Moment hierarchy for the spin-1/2 Heisenberg model on the hyperhoneycomb lattice, J = (0.8, 1)

Spins 1/2 sit on the infinite hyperhoneycomb lattice (the three-coordinated net (10,3)-b). Its 3D cell has four sites (A1 to A4), and A2(0,1,0) is A2 shifted by (0,1,0) cells. Each cell's six bonds form two symmetry classes:
class 1, J₁ = 0.8: A1–A4, A2–A3 (making dimers)
class 2, J₂ = 1: A1–A2, A1–A2(0,1,0), A3–A4(0,0,−1), A3–A4(1,0,−1) (making chains)
H = Σ J Sᵢ·Sⱼ counts each bond once, with ħ = 1. Bound the ground-state energy per site, e.

Bounds and proved ranges are rounded outwards (lower ends down, upper ends up), and a tiny safety margin can shift even round values. Gaps and percentages come from the printed numbers.

Let c₁, c₂ be the means of ⟨S·S⟩ over each class. Then e = 0.4 c₁ + c₂. Squares give a first bound. Their four-spin terms cancel by S×S = iS, and an unbonded pair is given its extreme S·S.
Let S be A1's spin, and L₁ the spin of A4 and L₂ the sum over A2, A2(0,1,0). For U = −2.31 S − 0.37 L₁ − 0.5 L₂ + iS×(0.75 L₁ + L₂) and V = 1.16 + S·(0.75 L₁ + L₂),
  0 ≤ U†·U + V² = 5.347675 + 5.7969 S·L₁ + 7.25 S·L₂ + 0.558775 L₁² + 1.495 L₁·L₂ + L₂².
On average S·L₁ = c₁, S·L₂ = 2c₂, L₁² = 0.75, L₁·L₂ ≤ 0.5 and L₂² ≤ 2, so 5.7969 c₁ + 14.5 c₂ ≥ −1362281/160000.
Multiplying by 2/29 gives e ≥ −0.5872 + R, with the remainder R = 0.00022 c₁ (rounded away from zero). Since c₁ ≥ −3/4, R ≥ −0.00017. So e ≥ −0.5874.

Any state bounds e from above. These repeat a unit along the given cell vectors, perhaps with commuting or disjoint gates on top, so that interval arithmetic can evaluate them on the infinite lattice.
optimized unit | repeated by | e ≤
four unentangled spins | (1,0,0) (0,1,0) (0,0,1) | −0.35 + 10⁻⁶
four spins with 6 commuting gates exp(−iθSᶻSᶻ), one a bond, in local axes | (1,0,0) (0,1,0) (0,0,1) | −0.4871
one 16-site cluster | (2,2,0) (1,−1,0) (0,1,−1) | −0.4652
one 16-site cluster joined by two 4-site, two 3-site and one 2-site gate | (2,2,0) (1,−1,0) (0,1,−1) | −0.5018

The matrix ⟨P†Q⟩ over any list of operators is positive semidefinite in every state. A ground state averaged over symmetries keeps its energy, so entries can be equated under translations and 16 point operations, and many vanish or coincide by spin symmetries and time reversal. Optimizing over the remaining entries, or moments, is a semidefinite program, whose dual certificate is verified in interval arithmetic. The list is centred on A1, with 1 included, and reach is the sum of an operator's sites' distances from the centre, in bonds. For example, with A1, A4, A2 as sites 0 to 2, the matrix's real part, summed over components, includes
P \ Q | S₀ | S₁ | S₂ | iS₀×S₁ | iS₀×S₂
S₀ | 3/4 | c₁ | c₂ | −c₁ | −c₂
S₁ | c₁ | 3/4 | ⟨S₁·S₂⟩ | c₁ | 0
S₂ | c₂ | ⟨S₁·S₂⟩ | 3/4 | 0 | c₂
iS₀×S₁ | −c₁ | c₁ | 0 | 3/8 − (1/2)c₁ | (1/2)⟨S₁·S₂⟩
iS₀×S₂ | −c₂ | 0 | c₂ | (1/2)⟨S₁·S₂⟩ | 3/8 − (1/2)c₂

rung | operators added (how many) | moments | e ≥ | relative gap to −0.5018 | uncertified c₁, c₂ | seconds
1 | Sᵢ to reach 1 (4) | 4 | −1.0501 | 109% | −0.75, −0.75 | <0.1
2 | Sᵢ to reach 6 (140) | 205 | −1.0501 | 109% | −0.75, −0.75 | 0.2
3 | Sᵢ·Sⱼ on bonds to reach 7 (45) | 290 | −0.7356 | 47% | −0.49, −0.54 | 0.4
4 | Sᵢ×Sⱼ on bonds to reach 7 (45) | 460 | −0.5464 | 8.9% | −0.32, −0.42 | 1
5 | rank-2 SᵢSⱼ on bonds to reach 7 (45) | 460 | −0.5464 | 8.9% | −0.32, −0.42 | 1
6 | products of spins two steps apart to reach 4 (72) | 930 | −0.5411 | 7.8% | −0.32, −0.41 | 2
7 | three-spin products to reach 3 (36) | 1394 | −0.5303 | 5.7% | −0.32, −0.40 | 4
8 | Sᵢ·Sⱼ on bonds to reach 13 (261); Sᵢ×Sⱼ on bonds to reach 11 (159); rank-2 SᵢSⱼ on bonds to reach 13 (261); products of spins two steps apart to reach 8 (372); three-spin products to reach 8 (120) | 6876 | −0.5258 | 4.8% | −0.31, −0.40 | 180
Rank 2 is the symmetric traceless part of the tensor product, and pairs two steps apart get all three products. Three-spin products live on connected triples, as Sᵢ(Sⱼ·Sₖ) and Sᵢ·(Sⱼ×Sₖ). The levels of a two-arm star require 2c₂ ≥ −1, but rungs 1, 2 and 3 have −1.50, −1.50 and −1.08. Rung 4 has −0.84.

Starting from rung 7's −0.5303, each group of operators is either dropped or extended by one shell, and the extensions' gains were used to choose rung 8:
operators | e ≥ if dropped | next reach (how many) | moments | e ≥ if extended
Sᵢ | −0.5366 | 7 (217) | 1741 | −0.5302
Sᵢ·Sⱼ on bonds | −0.5304 | 9 (93) | 1558 | −0.5302
Sᵢ×Sⱼ on bonds | −0.5378 | 9 (93) | 1718 | −0.5295
rank-2 SᵢSⱼ on bonds | −0.5303 | 9 (93) | 1882 | −0.5303
products of spins two steps apart | −0.5339 | 6 (162) | 1946 | −0.5288
three-spin products | −0.5411 | 5 (48) | 1539 | −0.5294
Dropping three-spin products costs most, 0.0108 or 38% of that rung's gap. Of the extensions that were run, that of products of spins two steps apart gains most, 0.0015 or 5.3% of that rung's gap. Adding Sᵢ·Sⱼ on bonds gained 0.3145 at first, but only 0.0001 of that is lost by dropping them now.

Rung 8 raises the −0.5874 worked out above to −0.5258, with a separate certificate that isn't printed. So −0.5258 ≤ e ≤ −0.5018, which is 0.1518 to 0.1758 below the unentangled state's −0.35. Quantum Monte Carlo on 1024 sites at temperature 1/40 gives an uncertified −0.5074 ± 0.0001, 77% of the way from the lower bound to the upper. Minimizing and maximizing a mean under rung 7 and e ≤ −0.5018 bounds it too.
symmetry-averaged mean | rung 8, uncertified | best trial state | proved range
c₁ | −0.311 | −0.292 | −0.499 to −0.129
c₂ | −0.401 | −0.385 | −0.450 to −0.302
S·S on A1–A3 (2 steps) | 0.170 | not run | 0.052 to 0.227
S·S on A1–A1(0,1,0) (2 steps) | 0.186 | not run | 0.074 to 0.238
S·S on A1–A4(1,0,0) (3 steps) | −0.151 | not run | −0.274 to 0.036
S·S on A1–A4(0,0,−1) (3 steps) | −0.151 | not run | −0.261 to 0.048
S·S on A1–A1(1,0,0) (4 steps) | 0.148 | not run | not run

At other values of J₁, rung 7 and a state with commuting gates, its repeating unit and angles chosen afresh for each row, give these bounds, beside the rung's uncertified means:
J₁ | e ≥ | e ≤ | relative gap | c₁ | c₂ | S·S on A1–A3
0.2 | −0.4632 | −0.4192 | 10% | −0.14 | −0.45 | 0.12
0.4 | −0.4798 | −0.4376 | 9.6% | −0.19 | −0.44 | 0.14
0.6 | −0.5020 | −0.4601 | 9.1% | −0.25 | −0.43 | 0.16
1 | −0.5649 | −0.5191 | 8.8% | −0.38 | −0.38 | 0.18
1.2 | −0.6055 | −0.5564 | 8.8% | −0.43 | −0.35 | 0.18
1.6 | −0.7024 | −0.6478 | 8.4% | −0.53 | −0.28 | 0.17